An exciton in a polarizable monolayer

The Rytova–Keldysh attraction with screening length r₀ = 25 is v = ∫₀^∞ e^(−t) dt/√(r² + 625t²). In excitonic units the relative motion in the continuum plane has H = −½∇² + V, with V = −v. Enclose E, the second level with angular momentum m = 0.

Bounds are rounded outwards (lower ones down, upper ones up), and coefficients so as to lower each tangent and raise the parabola. Gaps and percentages come from the printed numbers.

Near 0, v ≈ 0.04 ln(28.07/r) + 0.0016r, and far out v ≈ 1/r − 625/r³. Since V ≥ −1/r, the Coulomb level with one node, n = 3/2, gives E ≥ −1²/(2·1.5²) = −2/9. V is convex in 1/r, so it lies above its tangent at r = 8.6, −0.02767 − 0.2639/r. Hence E ≥ −0.02767 − 0.2639²/(2·1.5²) ≥ −0.04315. V is concave in r², so it lies below the parabola −0.04855 + 0.00003351r² that touches at r = 19. Its frequency is ω = √0.00006702, so E ≤ −0.04855 + 3ω ≤ −0.02399.

Some values, each from the unrounded v:
r | r·v | V | tangent | parabola
0.5 | 0.0809 | −0.162 | −0.555 | −0.0485
2 | 0.217 | −0.109 | −0.160 | −0.0484
4 | 0.334 | −0.0836 | −0.0936 | −0.0480
8 | 0.485 | −0.0606 | −0.0607 | −0.0464
10 | 0.538 | −0.0538 | −0.0541 | −0.0452
20 | 0.705 | −0.0352 | −0.0409 | −0.0351
40 | 0.846 | −0.0211 | −0.0343 | 0.00507
80 | 0.937 | −0.0117 | −0.0310 | 0.166

Temple's E ≥ ⟨H⟩ − variance/(ρ − ⟨H⟩) needs a floor ρ under all but two levels of m = 0. The tangent at r = 16, with n = 5/2, gives −0.015 − 0.4122²/(2·2.5²) ≥ −0.0286. Counting nodes in a staircase below V gives ρ = −0.021.

Lehmann's and Ritz's bounds from (1 + αr)exp(−αr), with a geometric sequence of α chosen afresh in each row. The moments (uncertified) are Ritz's, and the variance is that of the mixture with the highest Temple bound. Gaps are relative to the binding at the best upper bound.
functions | first α | ratio | ⟨r⟩ | ⟨v⟩ | variance | lower | upper | gap/binding | seconds, given the α
2 | 0.17 | 1.3 | 17.1 | 0.0446 | 3.7e-6 | −0.03309 | −0.03276 | 0.010 | 0.03
3 | 0.15 | 1.2 | 16.3 | 0.0463 | 5.7e-6 | −0.03303 | −0.03283 | 0.0061 | 0.02
4 | 0.2 | 1.3 | 16.2 | 0.0460 | 1.0e-6 | −0.032958 | −0.032877 | 0.0025 | 0.1
6 | 0.2 | 1.3 | 16.2 | 0.0460 | 4.9e-7 | −0.032908 | −0.032877 | 9.4e-4 | 0.03
9 | 0.2 | 1.3 | 16.2 | 0.0460 | 7.8e-8 | −0.0328844 | −0.0328783 | 1.9e-4 | 0.04
13 | 0.2 | 1.3 | 16.2 | 0.0460 | 2.6e-8 | −0.03287935 | −0.03287846 | 2.7e-5 | 0.06
18 | 0.1 | 1.3 | 16.1 | 0.0460 | 2.6e-9 | −0.03287886 | −0.03287864 | 6.7e-6 | 0.08

So −0.03287886 ≤ E ≤ −0.03287864. Half of the variance comes from r < 5.2 with two functions, and from r < 0.010 with 18. Relative to the binding energy, the earlier lower bounds fall short of the best upper one by 576% (Coulomb) and 31% (tangent). With reduced mass 0.2 and mean permittivity 1, the units are 0.265 nm and 5440 meV, and the binding is about 179 meV.

Some low levels:
m, level | tangent | parabola | lower | upper
0, 1 | −0.0805 | −0.056 | −0.068086 | −0.068080
1, 1 | −0.04315 | −0.0346 | −0.039845 | −0.039843
0, 2 | −0.04315 | −0.02399 | −0.032879 | −0.032878
2, 1 | −0.0286 | −0.02399 | −0.027095 | −0.027094
1, 2 | −0.0286 | −0.01757 | −0.023973 | −0.023971
0, 3 | −0.0286 | −0.01336 | −0.020685 | −0.020682
So 2p lies at least 0.00696 below 2s, with which 1/r makes it degenerate. The first two s levels' upper bounds give binding energies in the ratio 2.1, against 9 for 1/r.